The hyperfine ground state of a trapped electron with 40 nuclei

A spin 1/2, S₁, has H = Σ A S₁·I (model values, MHz) with 8 × ³⁵Cl (I = 3/2, A = 20), 8 × ³⁹K (I = 3/2, A = 5) and 24 × ¹⁹F (I = 1/2, A = 1). Bound the lowest energy E₀.

Bounds are rounded outwards (lower ones down, upper ones up), term by term in the sums for δ. Errors come from the printed bounds.

E₀ is at least the sum of the minima of H's parts, and for spins a ≤ b a dot product lies between −a(b+1) and ab. Nucleus by nucleus, E₀ ≥ −8×20×(1/2)×(3/2 + 1) − 8×5×(1/2)×(3/2 + 1) − 24×1×(1/2)×(1/2 + 1) = −268.

Call the groups' total spins S₂ to S₄. A star of bonds has no sign problem, so by Perron–Frobenius the ground state has each at its largest size, K = 8×3/2 = 12 for S₂, 8×3/2 = 12 for S₃ and 24×1/2 = 12 for S₄. Lieb–Mattis gives its total spin, S = |12 + 12 + 12 − 1/2| = 71/2. The collinear state gives E₀ ≤ −(1/2)×(20×12 + 5×12 + 1×12) = −156, and group by group E₀ ≥ −20×(1/2)×(12 + 1) − 5×(1/2)×(12 + 1) − 1×(1/2)×(12 + 1) = −169.

Slice the couplings into nested layers, each with one coupling to a sum of spins S(…):
  15 S₁·S₂ ≥ −15×(1/2)×(12 + 1) = −97.5
  4 S₁·S(2,3) ≥ −4×(1/2)×(24 + 1) = −50
  S₁·S(2,3,4) ≥ −1×(1/2)×(36 + 1) = −18.5
So E₀ ≥ −166.

For spin 1/2 and A > 0 the ground state has every group up and the central spin down, mixed with single flip-flops. Its energy is −ΣAK/2 − δ, where the secular equation reads δ = Σ A²K/(2ΣAK + 2δ − A). Here 2ΣAK = 624 and A²K = 20²×12 = 4800, 5²×12 = 300, 1²×12 = 12. The right side falls with δ, so upper and lower bounds alternate, starting from half the largest A:
  δ ≤ 10 gives δ ≥ 4800/624 + 300/639 + 12/643 ≥ 7.692 + 0.469 + 0.018 = 8.179
  δ ≥ 8.179 gives δ ≤ 4800/620.358 + 300/635.358 + 12/639.358 ≤ 7.738 + 0.473 + 0.019 = 8.23
So E₀ ≥ −(624/4 + 8.23) = −164.23, and E₀ ≤ −164.179.

From above, couple spins of sizes a and b to c (a ⊗ b → c), step by step. In a coupled state Sᵢ acts as gᵢS(X) (projection theorem), with g = 1 at first. Joining X to Y adds the energy G times the product S(X)·S(Y), where G = Σ A gᵢgⱼ over the bonds between them:
  Align S(3,4) to 24: g = 1/2.
  S₁ with S₂, 1/2 ⊗ 12 → 23/2: product (143.75 − 0.75 − 156)/2 = −6.5, G = 20, energy −130; g scales by (0.75 − 6.5)/143.75 = −1/25 and 26/25.
  S(1,2) with S(3,4), 23/2 ⊗ 24 → 71/2: product (1295.75 − 143.75 − 600)/2 = 276, G = 5×(−1/25)×(1/2) + 1×(−1/25)×(1/2) = −0.12, energy −33.12.
So E₀ ≤ −130 − 33.12 = −163.12, with S = 71/2.

Diagonalizing 4 states certifies −164.2272 ≤ E₀ ≤ −164.2271 MHz. Measured from the upper end, and relative to the 8.2271 that it gains below the collinear state, the errors are 1261% for nuclei, 58% for groups, 22% for layers, 0.035% for δ's lower bound on E₀ and 13% for the coupled state. At total Sᶻ = 71/2, ⟨Sᶻ⟩ ≈ −0.474 for S₁, 11.976 for S₂, 11.999 for S₃ and 12.000 for S₄, which add up to it apart from rounding.